Model of an ion on sidebands of two modes with a Stark term and a cross-Kerr term: lowest level of a sector

A doublet (σz = ±1, σ₊ = σ₋† = |↑⟩⟨↓|) couples to untruncated oscillators a and b. In units of a's quantum,
H = a†a + b†b + σz − 0.1σz a†a + 0.25a†a b†b + 0.3(a²σ₊ + a†²σ₋) + 0.6(b†σ₊ + bσ₋).
Enclose the lowest energy E among the states that H connects to |1,0,↓⟩ (one quantum in a, none in b).

Bounds are rounded outwards (lower ones down, upper ones up). Gaps, misses and percentage errors come from the printed numbers.

a²σ₊ annihilates |1,0,↓⟩, and b†σ₊ and a†²σ₋ alternately generate |1,0,↓⟩, |1,1,↑⟩, |3,1,↓⟩, |3,2,↑⟩, |5,2,↓⟩, …. In this chain d(n) = ⟨n|H|n⟩ and β(n) = ⟨n−1|H|n⟩², counting sites from 0.
|2j+1,j,↓⟩: d(2j) = (2j+1) + j − 1 + 0.1(2j+1) + 0.25j(2j+1) = 0.5j² + 3.45j + 0.1, β(2j) = 0.09(2j+1)(2j).
|2j+1,j+1,↑⟩: d(2j+1) = (2j+1) + (j+1) + 1 − 0.1(2j+1) + 0.25(2j+1)(j+1) = 0.5j² + 3.55j + 3.15, β(2j+1) = 0.36(j+1).
Thus d = 0.1, 3.15, 4.05, 7.2, 9, 12.25, 14.95, 18.3, … and β = 0, 0.36, 0.54, 0.72, 1.8, 1.08, 3.78, 1.44, ….

For any weight q > 0, a link can lower the energy by at most qψ(n)² + (β/q)ψ(n−1)², by a completed square. So H ≥ diag R, with R(n) = d(n) − q(n) − β(n+1)/q(n+1) and q(0) = 0. The weights q(2j) = 1.2(2j+1) and q(2j+1) = 3(j+1) give, for n ≥ 1,
R(2j) = 0.5j² + 3.45j + 0.1 − 1.2(2j+1) − 0.12 = 0.5j² + 1.05j − 1.22,
R(2j+1) = 0.5j² + 3.55j + 3.15 − 3(j+1) − 0.075(2j+2) = 0.5j² + 0.4j.
So R = −0.02, 0, 0.33, 0.9, 2.88, … and E ≥ R(0) = −0.02.

Now keep sites 0 to 3 exact. For the tail, q(2j) = 1.25(2j+1) and q(2j+1) = 3.2(j+1) give, for n ≥ 1,
R(2j) = 0.5j² + 3.45j + 0.1 − 1.25(2j+1) − 0.1125 = 0.5j² + 0.95j − 1.2625,
R(2j+1) = 0.5j² + 3.55j + 3.15 − 3.2(j+1) − 0.072(2j+2) = 0.5j² + 0.206j − 0.194.
Beyond site 3, R(n) ≥ R(5) = 2.218 ≥ x = −0.0189, so there the pivots of H − x, eliminated inwards by p(n) = d(n) − x − β(n+1)/p(n+1), are at least q(n). From q(4) = 6.25, rounding down:
p(3): 7.2189 − 1.8/6.25 → 6.9309
p(2): 4.0689 − 0.72/6.9309 → 3.965
p(1): 3.1689 − 0.54/3.965 → 3.0327
p(0): 0.1189 − 0.36/3.0327 → 0.0001
All are positive, so E ≥ −0.0189. The state ψ = (200, −40, 7, −1) has Σψ² = 41650 and Σdψ² = 4000 + 5040 + 198.45 + 7.2 = 9245.65, and the links subtract 2(8000√0.36 + 280√0.54 + 7√0.72) ≥ 10023.3, so ⟨H⟩ ≤ (9245.65 − 10023.3)/41650 ≤ −0.0186.

The coupling lowers the level by S = d(0) − E ≈ 0.119. Each row is a separate certificate, whose pivots keep more digits than the worked ones.
last site kept | lower (pivots) | upper (chain cut there) | gap/S | time
1 | −0.0191 | −0.0137 | 0.045 | 5 ms
2 | −0.01873 | −0.01858 | 0.0013 | 4 ms
3 | −0.0187134 | −0.0187079 | 4.6e-5 | 6 ms
4 | −0.018711674 | −0.018711626 | 4.0e-7 | 5 ms

The bound −0.02 misses by 1.1% of S, of which 94.9% is ⟨R⟩ − R(0) and 5.1% the dropped squares. Uncertified, ⟨a†a⟩ ≈ 1.00, ⟨b†b⟩ ≈ 0.0390 and ⟨σz⟩ ≈ −0.925.

Second-order perturbation theory about site 0 gives 0.1 − 0.36/3.05 ≈ −0.018033, which is too high by 0.57% of S. Fourth order adds (0.36/3.05²)(0.36/3.05 − 0.54/3.95) ≈ −0.000723, and the sum, −0.018756, is too low by 0.037% of S.

With the couplings scaled by λ, new round weights, and the miss and S taken from each row's upper bound:
λ | bound from the least R | E | its miss/S
0.25 | 0.092500 | [0.092620, 0.092621] | 1.6%
0.5 | 0.070000 | [0.070447, 0.070448] | 1.5%
1.5 | −0.17400 | [−0.16877, −0.16876] | 1.9%
2 | −0.4260 | [−0.3813, −0.3812] | 9.3%
3 | −1.196 | [−1.000, −0.999] | 18%